An expectation value from energy bounds for a quadratic-plus-cubic potential in two dimensions

(a) A particle in two dimensions has H = −∇² + V with V = 4r³ + 4r² (ħ²/2m = 1). E₀ is its lowest energy with angular momentum ℓ = 1. Enclose ⟨r²⟩₀, the average in the eigenstate of energy E₀.
(b) As in (a), with ℓ = 2.
(c) As in (a), with ℓ = 3.

Bounds are rounded outwards (lower ones down, upper ones up). Gaps and percentages come from the rounded numbers as printed.

(a) Writing ψ = re^(iθ)f(r) makes f a radial function in 4 dimensions, with ∇²f = f″ + 3f′/r and weight r³.

If H + λO ≥ e, then E₀ + λ⟨O⟩₀ ≥ e. With an upper bound on E₀, each sign of λ bounds ⟨O⟩₀ from one side. Here O = r². The state f = e^(−a²r²/2) has ⟨rⁿ⁺²⟩/⟨rⁿ⟩ = (n + 4)/(2a²) and ⟨r⟩ = 3√π/(4a), and kinetic energy 2a². So ⟨H⟩ = 2a² + 15√π/(2a³) + 8/a², which has a minimum near a = 1.76, and a = 7/4 gives E₀ ≤ 49/8 + 480√π/343 + 128/49 < 11.218. That decimal is used below.

For real W(r), integrating ‖f′ + Wf‖² by parts gives H = A†A + U, with A = d/dr + W and U = V + div W − W², where div W = W′ + 3W/r (it is enough to treat f that vanish near r = 0). As A†A ≥ 0, H ≥ inf U, and a number lies under U if the difference can be written with no negative term.

With λ = 4, V becomes 4r³ + 8r². For W = 58r/15 − 1/3 + 3/(40r),
  div W = 232/15 − 1/r + 3/(20r²) and W² = 3364r²/225 − 116r/45 + 311/450 − 1/(20r) + 9/(1600r²)
  U = 4r³ − 1564r²/225 + 116r/45 + 6649/450 − 19/(20r) + 231/(1600r²)
  r²(U − 269/20) = 4r⁵ − 1564r⁴/225 + 116r³/45 + 1193r²/900 − 19r/20 + 231/1600 = (r − 1/3)²[(r − 4/5)²(4r + 649/992) + (72361/49600)(r − 209/269)²] + 7r⁴/2880 + 7r³/240 ≥ 0
so H + 4O ≥ 269/20 = 13.45. Hence ⟨O⟩₀ ≥ (269/20 − 11.218)/4 = 279/500 = 0.558.

With λ = −4, V becomes 4r³. For W = 35r/12 − 2/3 + 1/(6r),
  div W = 35/3 − 2/r + 1/(3r²) and W² = 1225r²/144 − 35r/9 + 17/12 − 2/(9r) + 1/(36r²)
  U = 4r³ − 1225r²/144 + 35r/9 + 41/4 − 16/(9r) + 11/(36r²)
  r²(U − 65/8) = 4r⁵ − 1225r⁴/144 + 35r³/9 + 17r²/8 − 16r/9 + 11/36 = (r − 1)²[(r − 1/3)²(4r + 23/20) + (361/360)(r − 8/19)²] + r⁴/144 + r³/36 ≥ 0
so H − 4O ≥ 65/8 = 8.125. Hence ⟨O⟩₀ ≤ (65/8 − 11.218)/(−4) = 3093/4000 < 0.774.

So 0.558 ≤ ⟨r²⟩₀ ≤ 0.774, a gap of 49% of the observable's standard deviation (0.442). Numerically (uncertified) ⟨r²⟩₀ ≈ 0.6454. On the same scale the lower bound misses it by 20%, and the upper by 29%.

(b) Writing ψ = r²e^(2iθ)f(r) makes f a radial function in 6 dimensions, with ∇²f = f″ + 5f′/r and weight r⁵.

The state f = e^(−a²r²/2) has ⟨rⁿ⁺²⟩/⟨rⁿ⟩ = (n + 6)/(2a²) and ⟨r⟩ = 15√π/(16a), and kinetic energy 3a². So ⟨H⟩ = 3a² + 105√π/(8a³) + 12/a², which has a minimum near a = 1.80, and a = 9/5 gives E₀ ≤ 243/25 + 4375√π/1944 + 100/27 < 17.413. That decimal is used below.

For real W(r), integrating ‖f′ + Wf‖² by parts gives H = A†A + U, with A = d/dr + W and U = V + div W − W², where div W = W′ + 5W/r (it is enough to treat f that vanish near r = 0).

With λ = 2, V becomes 4r³ + 6r². For W = 79r/20 − 7/10 + 1/(5r),
  div W = 237/10 − 7/(2r) + 4/(5r²) and W² = 6241r²/400 − 553r/100 + 207/100 − 7/(25r) + 1/(25r²)
  U = 4r³ − 3841r²/400 + 553r/100 + 2163/100 − 161/(50r) + 19/(25r²)
  r²(U − 477/25) = 4r⁵ − 3841r⁴/400 + 553r³/100 + 51r²/20 − 161r/50 + 19/25 = (r − 1)²[4r(r − 11/20)² + (279/100)(r − 97/186)² + 3/2480] + 3r⁴/400 + r³/100 ≥ 0
so H + 2O ≥ 477/25 = 19.08. Hence ⟨O⟩₀ ≥ (477/25 − 17.413)/2 = 1667/2000 > 0.833.

With λ = −2, V becomes 4r³ + 2r². For W = 7r/2 − 7/8 + 1/(4r),
  div W = 21 − 35/(8r) + 1/r² and W² = 49r²/4 − 49r/8 + 161/64 − 7/(16r) + 1/(16r²)
  U = 4r³ − 41r²/4 + 49r/8 + 1183/64 − 63/(16r) + 15/(16r²)
  r²(U − 613/40) = 4r⁵ − 41r⁴/4 + 49r³/8 + 1011r²/320 − 63r/16 + 15/16 = (r − 1/2)²[(r − 9/8)²(4r + 11/4) + 39/2816] + (361/3520)(r − 15/19)² ≥ 0
so H − 2O ≥ 613/40 = 15.325. Hence ⟨O⟩₀ ≤ (613/40 − 17.413)/(−2) = 261/250 = 1.044.

So 0.833 ≤ ⟨r²⟩₀ ≤ 1.044, a gap of 41% of the observable's standard deviation (0.518). Numerically (uncertified) ⟨r²⟩₀ ≈ 0.9294. On the same scale the lower bound misses it by 19%, and the upper by 22%.

(c) Writing ψ = r³e^(3iθ)f(r) makes f a radial function in 8 dimensions, with ∇²f = f″ + 7f′/r and weight r⁷.

The state f = e^(−a²r²/2) has ⟨rⁿ⁺²⟩/⟨rⁿ⟩ = (n + 8)/(2a²) and ⟨r⟩ = 35√π/(32a), and kinetic energy 4a². So ⟨H⟩ = 4a² + 315√π/(16a³) + 16/a², which has a minimum near a = 1.83, and a = 11/6 gives E₀ ≤ 121/9 + 8505√π/2662 + 576/121 < 23.868. That decimal is used below.

For real W(r), integrating ‖f′ + Wf‖² by parts gives H = A†A + U, with A = d/dr + W and U = V + div W − W², where div W = W′ + 7W/r (it is enough to treat f that vanish near r = 0).

With λ = 3, V becomes 4r³ + 7r². For W = 11r/3,
  div W = 88/3 and W² = 121r²/9
  U = 4r³ − 58r²/9 + 88/3
  U − 161/6 = 4r³ − 58r²/9 + 5/2 = 4r(r − 13/12)² + (20/9)(r − 169/160)² + 239/11520 ≥ 0
so H + 3O ≥ 161/6 > 26.833. Hence ⟨O⟩₀ ≥ (161/6 − 23.868)/3 = 1112/1125 > 0.988.

With λ = −3, V becomes 4r³ + r². For W = 11r/4,
  div W = 22 and W² = 121r²/16
  U = 4r³ − 105r²/16 + 22
  U − 58/3 = 4r³ − 105r²/16 + 8/3 = 4r(r − 9/8)² + (39/16)(r − 27/26)² + 95/2496 ≥ 0
so H − 3O ≥ 58/3 > 19.333. Hence ⟨O⟩₀ ≤ (58/3 − 23.868)/(−3) = 3401/2250 < 1.512.

So 0.988 ≤ ⟨r²⟩₀ ≤ 1.512, a gap of 91% of the observable's standard deviation (0.579). Numerically (uncertified) ⟨r²⟩₀ ≈ 1.1997. On the same scale the lower bound misses it by 37%, and the upper by 54%.